How much frustration a ferromagnet on the stacked checkerboard lattice survives, J = (−1, J₂, −0.25)

Spins 1/2 sit on the infinite stacked checkerboard lattice (identical layers directly above each other). Its 3D cell has two sites (A1, A2), and A2(1,0,0) is A2 shifted by (1,0,0) cells. Each cell's eight bonds form three symmetry classes:
class 1, J₁ = −1: A1–A2, A1–A2(1,0,0), A1–A2(0,1,0), A1–A2(1,1,0) (in a layer, making sheets)
class 2, J₂ > 0: A1–A1(0,1,0), A2–A2(1,0,0) (in a layer, making chains)
class 3, J₃ = −0.25: A1–A1(0,0,1), A2–A2(0,0,1) (between layers, making chains)
H = Σ J Sᵢ·Sⱼ counts each bond once, with ħ = 1. Bound J₂*, the largest J₂ at which the fully polarized state is a ground state.

Bounds are rounded outwards (lower ones down, upper ones up), and a tiny safety margin can shift even round values. Gaps and percentages come from the printed bounds.

Let p₁, p₂, p₃ average the singlet projector Π = 1/4 − S·S by class. A cell's energy exceeds the polarized state's by 4p₁ − 2J₂p₂ + 0.5 p₃. Three spins obey aΠ₁₂ + bΠ₂₃ ≥ Π₁₃/(1/a + 1/b) for a, b > 0, like conductances in series. The path A1–A2(1,1,0)–A1(0,1,0) spans a class-2 bond. Sharing each ferromagnetic coupling among that path's symmetry copies gives 1 to each of its two class-1 bonds. So J₂* ≥ 1/(2 × 1) = 1/2.

To test a magnon, tilt the spins by small angles proportional to u = 1, 0 on A1, A2, changing sign with each step along the second axis. A bond's Π is then proportional to (Δu)², and by class Σ(Δu)² is 4 × 1² = 4, 4 and 0. So J₂* ≤ 4/4 = 1.

Each of these optimized states lies below the polarized one for J₂ over its entry, by interval arithmetic.
state | J₂* ≤
two magnons over 3000 nearby relative positions, with Bloch phases (180°, 180°, 0°) per cell | 0.860
three magnons over 9000 nearby relative positions, with Bloch phases (0°, 0°, 0°) per cell | 0.851
four magnons over 12000 nearby relative positions, with Bloch phases (180°, 180°, 0°) per cell | 0.851

Spread the coefficients of 4p₁ − 2J₂p₂ + 0.5 p₃ over a cluster to make an operator W, perhaps with added terms whose weights cancel over equivalent places. If W ≥ 0, then summing its symmetry copies shows that no state lies below the polarized one, so J₂* ≥ J₂. Here are six of 46 clusters tried with tuned weights, each the best trade-off of bound and simplicity in its size range, except IV, picked as a weaker contrast:
I, a triangle with three of its 16 neighbours: A1, A2, A1(0,−1,0), A2(1,0,0), A2(0,0,1), A2(0,0,−1)
II, a class-2 bond with six of its twelve neighbours: A1, A1(0,1,0), A2(0,1,0), A2(1,1,0), A1(0,0,1), A1(0,0,−1), A1(0,1,1), A1(0,1,−1)
III, A1 with its eight neighbours and two further sites: A1, A2, A2(1,0,0), A1(0,−1,0), A2(0,1,0), A2(1,1,0), A1(0,1,0), A1(0,0,1), A1(0,0,−1), A2(0,0,1), A2(0,0,−1)
IV, a tetrahedron with eight of its 20 neighbours: A1, A2, A1(0,−1,0), A2(1,0,0), A1(0,0,1), A1(0,0,−1), A2(0,0,1), A2(0,0,−1), A1(0,−1,1), A1(0,−1,−1), A2(1,0,1), A2(1,0,−1)
V, a class-1 bond with ten of its twelve neighbours and one further site: A1, A2, A1(0,−1,0), A2(1,0,0), A1(−1,0,0), A1(−1,−1,0), A2(−1,0,0), A2(0,1,0), A2(1,1,0), A1(0,1,0), A1(1,0,0), A1(0,0,1), A1(0,0,−1)
VI, a class-3 bond with 13 of its 14 neighbours: A1, A1(0,0,1), A2, A2(0,0,1), A2(1,0,0), A2(1,0,1), A1(0,−1,0), A1(0,−1,1), A2(0,1,0), A2(0,1,1), A2(1,1,0), A2(1,1,1), A1(0,1,0), A1(0,1,1), A1(0,0,−1)
The table has the best J₂ at which a search by Newton's method certified each, to 0.001, with the number of free weights in brackets.
cluster | sites | equal weights | tuned weights | added pair terms | added four-site terms | gap relative to 0.851 | seconds
I | 6 | 0.540 | 0.548 (2) | none free | none free | 36% | 0.2
II | 8 | 0.110 | 0.550 (2) | none free | none free | 35% | 1
III | 11 | 0.470 | 0.614 (12) | 0.624 (25) | not run | 27% | 8
IV | 12 | 0.548 | 0.551 (2) | none free | not run | 35% | 2
V | 13 | 0.500 | 0.623 (19) | 0.631 (49) | not run | 26% | 55
VI | 15 | 0.609 | 0.626 (9) | 0.638 (21) | not run | 25% | 53

At J₂ = 0.62, number the sites of VI from 1 to 15 and share out these weights evenly:
Π, class 1, total 4: 1.4 over 1–3, 1–5, 1–9, 1–11; 1.2 over 2–4, 2–6, 2–10, 2–12; 0.8 over 3–7, 5–7, 9–13, 11–13; 0.6 over 4–8, 6–8, 10–14, 12–14
Π, class 2, total −1.24: −0.5 over 1–7, 1–13; −0.34 over 2–8, 2–14; −0.2 over 3–5, 9–11; −0.2 over 4–6, 10–12
Π, class 3, total 0.5: 0.3 over 1–2; 0.1 over 1–15; 0.1 over 3–4, 5–6, 9–10, 11–12; 0 over 7–8, 13–14
Interval Cholesky factorization proves W ≥ 0.0037 outside the polarized multiplet, where it vanishes, so J₂* ≥ 0.62. The table's 0.626 comes from a separate certificate at that J₂, with the weights tuned to seven decimals.

The best lower bound is the table's entry for VI with added pair terms, whose certificate isn't printed. So 0.638 ≤ J₂* ≤ 0.851. Cluster VI closes 39% of the distance from 0.5 to 0.851. The softest single magnon found would put the threshold at 1.000, which the state of three magnons proves too high by at least 0.149.